A quantum dot of 22 unit cubes in three layers

Layer 1:
· A · · · ·
B C D · · ·
E F · · · ·

Layer 2:
· · G · · ·
H I J K L M
N · · · · ·

Layer 3:
· · · · · ·
O P Q R S ·
T · · U V ·

Layers are stacked along z, with x to the right and y up the page. Bound the lowest eigenvalue λ of the continuum −∇² in the union of A to V, with ψ = 0 on its surface. Which shared faces matter most to the lower bound?

Bounds are rounded outwards (lower ones down, upper ones up). Gaps and losses come from the printed bounds.

Enlarging the dot lowers λ, so the enclosing 6×3×3 box gives λ ≥ π²(1/36 + 1/9 + 1/9) ≥ 2.467. The ball of the same volume 22, with a radius just under 1.7383, lies lower too (Faber–Krahn), so λ ≥ π²/1.7383² ≥ 3.266. Along a wall-to-wall chord of length ℓ, the kinetic energy is at least π²/ℓ² per unit probability. Summed over the axis-parallel chords through a point, 1/ℓ² is 1/9 + 1/9 + 1/9 = 1/3 in C; 1/36 + 1/9 + 1/4 = 7/18 in H and J; 1/25 + 1/9 + 1/4 = 361/900 in O; 1/9 + 1/9 + 1/4 = 17/36 in B; 1/25 + 1/4 + 1/4 = 27/50 in R and S; 1/9 + 1/4 + 1/4 = 11/18 in E; and no less in A, D, F, G, I, K, L, M, N, P, Q, T, U and V. So λ ≥ π²/3 ≥ 3.289.

A plane section, which costs at least its own lowest level (certified separately), can replace two of the chords. Each cube then pays for its section and for the chord normal to it.

normal | sections and their lower bounds | a cheapest cube | λ ≥
x | BEHNOT 3.56; ACFIP 8.00; DGJQ 8.10; KRU, LSV 9.58; M 19.73 | H: 3.56 + π²/36 | 3.83
y | BCDHIJKLMOPQRS 1.90; EFNT 9.35; UV 12.33; A, G 19.73 | C: 1.90 + π²/9 | 2.99
z | ABCDEF 4.31; OPQRSTUV 4.69; GHIJKLMN 7.93 | B: 4.31 + π²/9 | 5.40

The inscribed 3×1×3 box BCDHIJOPQ gives λ ≤ 11π²/9 ≤ 12.07. A better trial state mixes the normalized ground states of four boxes, each extended by zero: u₁ on BCDHIJOPQ (3×1×3, level 12.07), u₂ on BEHNOT (1×2×3, level 13.44), u₃ on BCEF (2×2×1, level 14.81) and u₄ on GJ (1×2×1, level 22.21). Where they overlap, (∫uᵢuⱼ, ∫∇uᵢ·∇uⱼ) is (0.214, 1.01) for u₁u₂; (0.174, 0.812) for u₁u₃; (0.153, 0.718) for u₁u₄; (0.214, 1.30) for u₂u₃. These are rounded to the safe side, and ψ = 10u₁ + 6u₂ + 4u₃ + u₄ has ∫ψ² ≥ 205.932 and ∫|∇ψ|² ≤ 2212.93, so λ ≤ 10.75.

Hersch's method gives each shared face its own number p, and adds p∫ψ² over that face to the energy on one side and −p∫ψ² on the other, which changes nothing in total. Each cube then separates into intervals with these Robin coefficients at their ends (∞ at walls), and λ is at least the lowest cube's level. The table gives each interval's two coefficients and its ground state, with rounded constants and coordinates measured within the cube, and adds up the exact levels, each rounded down.

cube | x ends: ground state | y | z | level ≥
A | (∞, ∞): sin(πx) | (−3.3, ∞): sinh(3.29(1−y)) | (∞, ∞): sin(πz) | 9.86 − 10.83 + 9.86 = 8.89
B | (∞, −0.2): sin(1.43x) | (0.6, ∞): sin(1.88(1−y)) | (∞, 0.2): sin(1.69z) | 2.05 + 3.53 + 2.85 = 8.43
C | (0.2, 1.7): cos(1.15x − 0.17) | (1.6, 3.3): sin(1.80(1−y) + 0.50) | (∞, 0.9): sin(1.99z) | 1.31 + 3.23 + 3.97 = 8.51
D | (−1.7, ∞): sinh(1.55(1−x)) | (∞, ∞): sin(πy) | (∞, −0.6): sin(1.05z) | −2.42 + 9.86 + 1.10 = 8.54
E | (∞, 0.7): sin(1.92x) | (∞, −0.6): sin(1.05y) | (∞, 0.7): sin(1.92z) | 3.68 + 1.10 + 3.68 = 8.46
F | (−0.7, ∞): sin(0.921(1−x)) | (∞, −1.6): sinh(1.43y) | (∞, ∞): sin(πz) | 0.84 − 2.04 + 9.86 = 8.66
G | (∞, ∞): sin(πx) | (−3.3, ∞): sinh(3.29(1−y)) | (∞, ∞): sin(πz) | 9.86 − 10.83 + 9.86 = 8.89
H | (∞, 0.6): sin(1.88x) | (1.3, ∞): sin(2.12(1−y)) | (−0.2, 1.1): sin(0.720(1−z) + 0.58) | 3.53 + 4.49 + 0.51 = 8.53
I | (−0.6, 0.3): cosh(0.729(1−x) + 0.44) | (∞, ∞): sin(πy) | (−0.9, 1): sinh(0.881(1−z) + 1.4) | −0.54 + 9.86 − 0.78 = 8.54
J | (−0.3, 1.9): sin(0.813(1−x) + 0.40) | (∞, 3.3): sin(2.49y) | (0.6, 1.4): cos(1.27z − 0.44) | 0.66 + 6.22 + 1.62 = 8.50
K | (−1.9, 0.9): cosh(1.93(1−x) + 0.51) | (∞, ∞): sin(πy) | (∞, 0): sin(πz/2) | −3.73 + 9.86 + 2.46 = 8.59
L | (−0.9, 3.3): sinh(0.565(1−x) + 0.17) | (∞, ∞): sin(πy) | (∞, −1.3): sinh(0.978z) | −0.32 + 9.86 − 0.96 = 8.58
M | (−3.3, ∞): sinh(3.29(1−x)) | (∞, ∞): sin(πy) | (∞, ∞): sin(πz) | −10.83 + 9.86 + 9.86 = 8.89
N | (∞, ∞): sin(πx) | (∞, −1.3): sinh(0.978y) | (−0.7, 0.9): sinh(0.635(1−z) + 0.88) | 9.86 − 0.96 − 0.41 = 8.49
O | (∞, 1): sin(2.03x) | (1.5, ∞): sin(2.17(1−y)) | (−1.1, ∞): sinh(0.553(1−z)) | 4.11 + 4.72 − 0.31 = 8.52
P | (−1, 0.1): cosh(1.17(1−x) + 0.085) | (∞, ∞): sin(πy) | (−1, ∞): (1−z) | −1.39 + 9.86 = 8.47
Q | (−0.1, 0.2): cos(0.278x + 0.35) | (∞, ∞): sin(πy) | (−1.4, ∞): sinh(1.14(1−z)) | 0.07 + 9.86 − 1.31 = 8.62
R | (−0.2, 1.1): sin(0.720(1−x) + 0.58) | (2.4, ∞): sin(2.36(1−y)) | (0, ∞): cos(πz/2) | 0.51 + 5.58 + 2.46 = 8.55
S | (−1.1, ∞): sinh(0.553(1−x)) | (1.2, ∞): sin(2.09(1−y)) | (1.3, ∞): sin(2.12(1−z)) | −0.31 + 4.37 + 4.49 = 8.55
T | (∞, ∞): sin(πx) | (∞, −1.5): sinh(1.29y) | (−0.9, ∞): sin(0.542(1−z)) | 9.86 − 1.66 + 0.29 = 8.49
U | (∞, 1.2): sin(2.09x) | (∞, −2.4): sinh(2.36y) | (∞, ∞): sin(πz) | 4.37 − 5.56 + 9.86 = 8.67
V | (−1.2, ∞): sinh(0.790(1−x)) | (∞, −1.2): sinh(0.790y) | (∞, ∞): sin(πz) | −0.63 − 0.63 + 9.86 = 8.60

Hence λ ≥ 8.43, set by B, which beats the planes' 5.40. Subdividing tightens this. Each row below uses the optimal p on its grid for the lower bound, and Rayleigh–Ritz with piecewise triquadratic functions for the upper one. Graded parts grow as 1:3:5 from both ends.

parts per side | numbers p | functions | lower | upper | gap/upper | time
1 | 31 | 63 | 8.53 | 9.83 | 13% | 9 ms
2 equal | 388 | 903 | 8.78 | 9.61 | 8.6% | 50 ms
4 equal | 3664 | 9135 | 9.11 | 9.51 | 4.2% | 0.7 s
4 graded | 3664 | 9135 | 9.22 | 9.49 | 2.8% | 0.7 s
6 graded | 12996 | 33143 | 9.33 | 9.47 | 1.5% | 6.7 s

The undivided cubes give 8.535 with optimal p. Here one face at a time is held at p = 0, a plain Neumann cut, and the others are re-optimized.

face | size of its best p | λ ≥ | loss
A–C | 3.36 | 7.873 | 0.662
G–J | 3.36 | 7.884 | 0.651
C–F | 1.62 | 8.113 | 0.422
C–I | 0.87 | 8.197 | 0.338
H–N | 1.27 | 8.205 | 0.330
C–D | 1.74 | 8.250 | 0.285
H–I | 0.65 | 8.392 | 0.143
H–O | 1.07 | 8.439 | 0.096
B–E | 0.63 | 8.450 | 0.085
J–K | 1.92 | 8.459 | 0.076
J–Q | 1.43 | 8.460 | 0.075
E–N | 0.75 | 8.470 | 0.065
E–F | 0.73 | 8.473 | 0.062
O–T | 1.46 | 8.477 | 0.058

No other face costs more than the last row.